A ladder of bounds on the lowest ¹A₁, ³B₂ and ¹B₂ levels of He₃⁴⁺ (isosceles triangle with apex angle 150°, R = 1.25 bohr)

Two electrons move in the continuum around fixed nuclei: He(1) and He(3) are each a distance R from He(2), at an angle of 150°, where R = 1.25. In atomic units Ĥ = h₁ + h₂ + 1/r₁₂, with h = −∇²/2 − 2/r_He(1) − 2/r_He(2) − 2/r_He(3). Energies omit the nuclear repulsion, 2·4/1.25 + 4/2.415 ≈ 8.056. The point group is C2v, with He(1) at (0, 1.21, −0.11), He(2) at (0, 0, 0.22) and He(3) at (0, −1.21, −0.11). In each of the sectors ¹A₁ (totally symmetric), ³B₂ (transforming like y) and ¹B₂, the levels are E₀ ≤ E₁ ≤ …, with each multiplet counted once. Enclose E₀.

Bounds are rounded outwards (lower ones and ρ down, upper ones up). Percentage gaps come from the printed numbers.

The simplest bound unites the centres. With the hydrogen-like g_A = −∇²/2 − 6/r_A, h = (1/3)g_He(1) + (1/3)g_He(2) + (1/3)g_He(3), so dropping the repulsion and filling each g's shells gives at least −36 for singlets (1s²) and −22.5 for triplets (1s 2s). The states of h below −0.81 are counted by the eigenvalues above 1 of its Birman–Schwinger kernel. Expanding that in 1950 Sturmians, with a bound on the rest, shows that eigenvalue number 32 is at most 0.971, so there are only 31: 13×a₁ + 8×b₂ + 7×b₁ + 3×a₂. Gaussian orbitals |i⟩ approximate those, and 5×a₁ + 3×b₁ + 3×b₂ + a₂ more allow for correlation. Bounds on their residuals prove h ≥ Σ eᵢ|i⟩⟨i| − 0.81(1 − P), where P projects on all 43. These are the main ones used below, with their radius about the centre of charge, their mean inverse distance from each kind of centre (which shows where they sit) and their e:

orbital | √⟨r²⟩ | ⟨1/r_He(1)⟩ | ⟨1/r_He(2)⟩ | e
1a₁ | 0.899 | 0.95 | 1.85 | −5.364
1b₂ | 1.34 | 1.31 | 0.85 | −4.332
2a₁ | 1.38 | 1.15 | 1.28 | −3.504
3a₁ | 1.6 | 0.66 | 0.82 | −2.664
2b₂ | 2.0 | 0.61 | 0.61 | −1.963
3b₂ | 2.7 | 0.53 | 0.49 | −1.791

¹A₁ has 18·19/2 (a₁⊗a₁) + 11·12/2 (b₂⊗b₂) + 10·11/2 (b₁⊗b₁) + 4·5/2 (a₂⊗a₂) = 302 configurations. ³B₂ has 18·11 (a₁⊗b₂) + 10·4 (b₁⊗a₂) = 238 configurations. ¹B₂ has 18·11 (a₁⊗b₂) + 10·4 (b₁⊗a₂) = 238 configurations. Without repulsion a configuration has its bare energy, the sum of its e. A state with an electron outside P is only known to lie above −5.364 − 0.81 = −6.174, a ceiling on every bound from these orbitals. Bazley's projection restores part of the repulsion: by Cauchy–Schwarz, 1/r₁₂ is at least the operator that is (Q r₁₂ Q)⁻¹ on a set Q of configurations and 0 elsewhere, so that replacement lowers every level.

Alone in Q, a configuration is lifted by 1/⟨r₁₂⟩, which is less than its true ⟨1/r₁₂⟩, while the others stay at their bare energies. The lowest few are:

sector | configuration | bare | ⟨r₁₂⟩ | bare + 1/⟨r₁₂⟩ | ⟨1/r₁₂⟩
¹A₁ | (1a₁)² | −5.364 − 5.364 = −10.728 | 1.141 | −9.85 | 1.18
¹A₁ | 1a₁ 2a₁ | −5.364 − 3.504 = −8.868 | 1.401 | −8.15 | 1.13
¹A₁ | (1b₂)² | −4.332 − 4.332 = −8.664 | 1.664 | −8.06 | 0.939
¹A₁ | 1a₁ 3a₁ | −5.364 − 2.664 = −8.028 | 1.572 | −7.39 | 0.832
³B₂ | 1a₁ 1b₂ | −5.364 − 4.332 = −9.696 | 1.770 | −9.13 | 0.649
³B₂ | 1b₂ 2a₁ | −4.332 − 3.504 = −7.836 | 2.177 | −7.38 | 0.563
³B₂ | 1a₁ 2b₂ | −5.364 − 1.963 = −7.327 | 2.066 | −6.84 | 0.570
³B₂ | 1a₁ 3b₂ | −5.364 − 1.791 = −7.155 | 2.641 | −6.78 | 0.454
¹B₂ | 1a₁ 1b₂ | −5.364 − 4.332 = −9.696 | 1.198 | −8.86 | 1.09
¹B₂ | 1b₂ 2a₁ | −4.332 − 3.504 = −7.836 | 1.234 | −7.03 | 1.16
¹B₂ | 1a₁ 2b₂ | −5.364 − 1.963 = −7.327 | 2.040 | −6.84 | 0.623
¹B₂ | 1a₁ 3b₂ | −5.364 − 1.791 = −7.155 | 2.622 | −6.77 | 0.513

With Q made of all configurations of the lowest orbitals (17 s in all), each sector's first two levels are bounded as follows:

orbitals | size of Q in ¹A₁ | E₀ ≥ | E₁ ≥ | size of Q in ³B₂ | E₀ ≥ | E₁ ≥ | size of Q in ¹B₂ | E₀ ≥ | E₁ ≥
1 | 1 | −9.852 | −8.868 | 0 | −9.696 | −7.836 | 0 | −9.696 | −7.836
2 | 2 | −9.826 | −8.868 | 1 | −9.131 | −7.836 | 1 | −8.862 | −7.836
3 | 4 | −9.792 | −8.174 | 2 | −9.107 | −7.340 | 2 | −8.842 | −7.327
4 | 5 | −9.788 | −8.174 | 2 | −9.107 | −7.340 | 2 | −8.842 | −7.327
6 | 12 | −9.773 | −8.170 | 4 | −9.103 | −7.340 | 4 | −8.834 | −7.327
9 | 18 | −9.770 | −8.163 | 13 | −9.095 | −7.324 | 13 | −8.809 | −6.978
13 | 34 | −9.765 | −8.152 | 21 | −9.094 | −7.321 | 21 | −8.808 | −6.967
31 | 161 | −9.756 | −8.141 | 125 | −9.089 | −7.309 | 125 | −8.795 | −6.947
37 | 227 | −9.745 | −8.137 | 176 | −9.088 | −7.307 | 176 | −8.779 | −6.930
43 | 302 | −9.718 | −8.098 | 238 | −9.077 | −7.285 | 238 | −8.746 | −6.899

For a normalized ψ of K symmetrized correlated Gaussians, λ = ⟨Ĥ⟩ is an upper bound and r = (Ĥ − λ)ψ is the residual. If λ < ρ ≤ E₁, then (Ĥ − E₀)(Ĥ − ρ) ≥ 0, which gives Temple's E₀ ≥ λ − ‖r‖²/(ρ − λ). Even with half its kinetic energy, h is certified to stay above −7.7. So with T the electrons' kinetic energy and any s > 0, Ĥ + c ≥ (T + s)/2 for c = 15.4 + s/2. Dividing the product by Ĥ + c discounts the residual's short wavelengths, and gives the weighted bound E₀ ≥ λ − μ(ρ + c)/(ρ − λ) for a certified μ ≥ 2⟨r|(T + s)⁻¹|r⟩. Both norms are rounded up far enough to cover the rounding of λ.

¹A₁ has ρ = −8.098, s = 2 and c = 16.4:

K | λ | ‖r‖² | μ | Temple's bound | weighted bound | seconds
4 | −9.572 | 7.96 | 0.183 | −14.98 | −10.603 | 0.07
8 | −9.636 | 5.61 | 0.0688 | −13.29 | −10.008 | 0.2
16 | −9.6615 | 3.38 | 0.0164 | −11.83 | −9.7486 | 0.4
32 | −9.6668 | 1.83 | 0.00256 | −10.84 | −9.6804 | 1.0
64 | −9.66770 | 0.588 | 0.000217 | −10.043 | −9.66885 | 2.8
128 | −9.667774 | 0.261 | 2.16×10⁻⁵ | −9.835 | −9.667889 | 9.4
256 | −9.6677808 | 0.0885 | 3.22×10⁻⁶ | −9.7242 | −9.6677979 | 40

In the last row ρ − λ = 1.5697808, so the weighted bound subtracts 3.22×10⁻⁶·8.302/1.5697808 ≤ 0.0000171.

³B₂ has ρ = −7.285, s = 5 and c = 17.9:

K | λ | ‖r‖² | μ | Temple's bound | weighted bound | seconds
4 | −8.970 | 8.37 | 0.157 | −13.94 | −9.960 | 0.06
8 | −9.038 | 4.99 | 0.0438 | −11.89 | −9.304 | 0.1
16 | −9.0581 | 2.80 | 0.00796 | −10.64 | −9.1058 | 0.3
32 | −9.06141 | 1.49 | 0.00124 | −9.901 | −9.06882 | 0.8
64 | −9.061880 | 0.513 | 0.000118 | −9.351 | −9.062585 | 2.5
128 | −9.0619230 | 0.188 | 1.15×10⁻⁵ | −9.168 | −9.0619917 | 8.7
256 | −9.0619268 | 0.0984 | 1.85×10⁻⁶ | −9.1174 | −9.0619379 | 34

In the last row ρ − λ = 1.7769268, so the weighted bound subtracts 1.85×10⁻⁶·10.615/1.7769268 ≤ 0.0000111.

¹B₂ has ρ = −6.899, s = 5 and c = 17.9:

K | λ | ‖r‖² | μ | Temple's bound | weighted bound | seconds
4 | −8.587 | 9.13 | 0.188 | −14.00 | −9.813 | 0.07
8 | −8.670 | 5.76 | 0.0516 | −11.93 | −8.991 | 0.1
16 | −8.6924 | 3.41 | 0.0128 | −10.60 | −8.7710 | 0.3
32 | −8.6975 | 1.60 | 0.00189 | −9.588 | −8.7091 | 0.8
64 | −8.69825 | 0.624 | 0.000200 | −9.046 | −8.69948 | 2.6
128 | −8.698329 | 0.276 | 2.05×10⁻⁵ | −8.852 | −8.698455 | 8.6
256 | −8.6983363 | 0.0995 | 2.90×10⁻⁶ | −8.7537 | −8.6983541 | 34

In the last row ρ − λ = 1.7993363, so the weighted bound subtracts 2.90×10⁻⁶·11.001/1.7993363 ≤ 0.0000178.

Here are the lower bounds together. In brackets is each one's gap to the best upper bound, relative to the ionization energy (the ion's ground energy, from a separate trial function, less this level's upper bound: −5.359 + 9.667 = 4.308 for ¹A₁, −5.359 + 9.061 = 3.702 for ³B₂, −5.359 + 8.698 = 3.339 for ¹B₂).

method | ¹A₁ | ³B₂ | ¹B₂
united centres | −36 (611%) | −22.5 (363%) | −36 (818%)
bare | −10.728 (25%) | −9.696 (17%) | −9.696 (30%)
Bazley, one configuration | −9.852 (4.3%) | −9.131 (1.9%) | −8.862 (4.9%)
Bazley, 43 orbitals | −9.718 (1.2%) | −9.077 (0.41%) | −8.746 (1.4%)
Temple | −9.7242 (1.3%) | −9.1174 (1.5%) | −8.7537 (1.7%)
weighted | −9.6677979 (0.00040%) | −9.0619379 (0.00030%) | −8.6983541 (0.00053%)
E₀ ∈ | [−9.6677979, −9.6677808] | [−9.0619379, −9.0619268] | [−8.6983541, −8.6983363]

³B₂ − ¹A₁ is in [0.6058429, 0.6058711], and the first row whose bound on ³B₂ proves that order is "Bazley, one configuration". ¹B₂ − ¹A₁ is in [0.9694267, 0.9694616], and the first row whose bound on ¹B₂ proves that order is "Bazley, one configuration". Adding at least 8.056 for the centres puts ¹A₁ above −1.612, at least 2.388 above separated ground-state He⁺ + He⁺ + He²⁺ (−2 − 2 = −4). Adding at least 8.056 for the centres puts ³B₂ above −1.006, at least 2.994 above separated ground-state He⁺ + He⁺ + He²⁺. The lowest triplet is ³B₂, as the same methods give ³A₁ ≥ −8.182, ³B₁ ≥ −7.435 and ³A₂ ≥ −6.787. The last trial functions have these means, which are not bounds (Σ runs over the electrons, and equivalent centres are averaged):

state | kinetic energy | r₁₂ | 1/r₁₂ | Σ1/r_He(1) | Σ1/r_He(2)
¹A₁ | 3.825 | 1.39 | 0.931 | 1.998 | 3.216
³B₂ | 4.571 | 1.89 | 0.601 | 2.297 | 2.524
¹B₂ | 4.601 | 1.38 | 0.903 | 2.152 | 2.798